Two qubits with YY coupling, and one mode with bond coupling

With Pauli matrices X, Y, Z and an untruncated oscillator a, in units of a's quantum,
H = 0.5(Z₁ + Z₂) − 0.5Y₁Y₂ + a†a + 0.8Y₁Y₂(a + a†).
Bound the ground energy E from below, by sums of squares and by constraints on the ground state's moments.

Bounds are rounded outwards (lower ones down, upper ones up). Gaps and percentages come from the printed numbers, unless stated otherwise.

H is real and commutes with Z₁Z₂ and the relabelling (2 → 1, 1 → 2). A Ritz state with up to 10 quanta gives E ≤ −1.47469055, which is S ≈ 0.357 below the uncoupled level at −1.118. Dropping the square A†A with A = 0.8Y₁Y₂ + a leaves −0.64 + 0.5(Z₁ + Z₂) − 0.5Y₁Y₂, so E ≥ −1.7581, a gap of 0.79 S.

Any other squares A†A may be dropped too, if what remains acts on the qubits alone. Letting A combine a, a† and qubit operators of the same symmetry gives −1.4986, closing 92% of that gap. Further terms in A, the best pair first, with the runners-up in brackets:
Y₁Y₂a and Y₁Y₂a†: −1.4811, 98% closed (in their place, the pair with X₁X₂a would reach about −1.4821 and that with (Z₁a + Z₂a) −1.4986).

Pruned and rounded, such a certificate is H = R + Σ Qᵢⱼvᵢ†vⱼ, with Q positive semidefinite and given by its lower triangle:
v = (1, Z₁ + Z₂, Y₁Y₂, a, a†, Y₁Y₂a, Y₁Y₂a†),
Q = [0.856; 0.25, 0.08; −0.143, −0.06, 0.099; 0.347, 0.082, 0.015, 0.356; −0.271, −0.082, 0.057, −0.108, 0.091; 0.41, 0.101, 0.009, 0.107, −0.107, 0.418; 0.318, 0.101, −0.085, 0.107, −0.107, 0.108, 0.135].
Expanding reproduces H's terms with oscillators, here up to adjoints and relabelling:
Y₁Y₂a: 0.41 + 0.318 + 0.015 + 0.057 = 0.8
a†a: 0.356 + 0.091 + 0.418 + 0.135 = 1
a: 0.347 − 0.271 + 0.009 − 0.085 = 0
Z₁a: 0.082 − 0.082 = 0
iX₁Y₂a: −0.101 + 0.101 = 0
a²: −0.108 + 0.108 = 0
Y₁Y₂a²: 0.107 − 0.107 = 0
Y₁Y₂a†a: 2·0.107 − 2·0.107 = 0
What remains is R = −1.341 − 0.16Z₁Z₂, whose lowest eigenvalue gives E ≥ −1.501. This short version closes 91% of the first gap.

Allowing every A that is linear in the oscillator is the same as minimizing ⟨H⟩ over moments of degree 2 with all ⟨A†A⟩ ≥ 0, and gives −1.47551. An eigenstate also has ⟨[H, O]⟩ = 0, which that optimum violates. Of the most violated cases, these four gain most, with shares from unrounded bounds:
[H, Z₁a] = 0.8iX₁Y₂ − Z₁a − iX₁Y₂a + 1.6i(X₁Y₂a² + X₁Y₂a†a) has the mean −0.015. Imposed alone, it closes 7.3% of what is left.
[H, Y₁Y₂a²] = −1.6a − i(X₁Y₂a² + Y₁X₂a²) − 2Y₁Y₂a² has the mean 0.022. Imposed alone, it closes 6.1% of what is left.
[H, X₁X₂a²] = 1.6Z₁Z₂a − 2X₁X₂a² + i(X₁Y₂a² + Y₁X₂a²) has the mean −0.022. Imposed alone, it closes 6.1% of what is left.
[H, iX₁Y₂a] = 0.8Z₁ − Z₁a + X₁X₂a − Y₁Y₂a − iX₁Y₂a + 1.6(Z₁a² + Z₁a†a) has the mean −0.016. Imposed alone, it closes 2.2% of what is left.
A ground state has ⟨O†[H, O]⟩ ≥ 0 as well, since O cannot lower its energy. One case limits the fourth moment:
O = a²: ⟨1.6Y₁Y₂a†²a + 2a†²a²⟩ ≤ 0.

In the table O runs over the products whose commutator fits the degree, and ⟨Oᵢ†[H, Oⱼ]⟩ is a positive matrix.
constraints | moments | lower bound | gap/S | time
degree 2: squares | 21 | −1.47551 | 0.0023 | 10 ms
and [H, O] | 21 | −1.47506 | 0.0010 | 10 ms
and O†[H, O] | 21 | −1.47506 | 0.0010 | 50 ms
degree 4: squares alone | 50 | −1.47551 | 0.0023 | 30 ms
and O†[H, O] for O = a² | 50 | −1.474758 | 1.9e-4 | 30 ms
and [H, O] | 50 | −1.474730 | 1.1e-4 | 40 ms
and O†[H, O] | 50 | −1.47469058* | 8.4e-8 | 0.1 s
*Proved, but the solver was too inaccurate to tell whether these constraints give more.
Squares of degree 4 alone gain nothing, as their quartic terms cannot cancel. The solver's residuals are bounded with the ground state's ‖aᵏψ‖ ≤ 0.8ᵏ, which follows from taking those powers for O. Maximizing ⟨H⟩ under the last row's constraints gives E ≤ −1.4746905 with no trial state.

With ⟨H⟩ held below the Ritz bound, the sixth row encloses these moments of the equal mixture of ground states:
moment | first row's optimum (uncertified) | proved
⟨Z₁⟩ | −0.620 | [−0.6200, −0.6197]
⟨Y₁Y₂⟩ | 0.717 | [0.7205, 0.7208]
⟨Y₁Y₂a⟩ | −0.543 | [−0.5417, −0.5415]
⟨a²⟩ | 0.435 | [0.4332, 0.4334]
⟨a†a⟩ | 0.372 | [0.3719, 0.3721]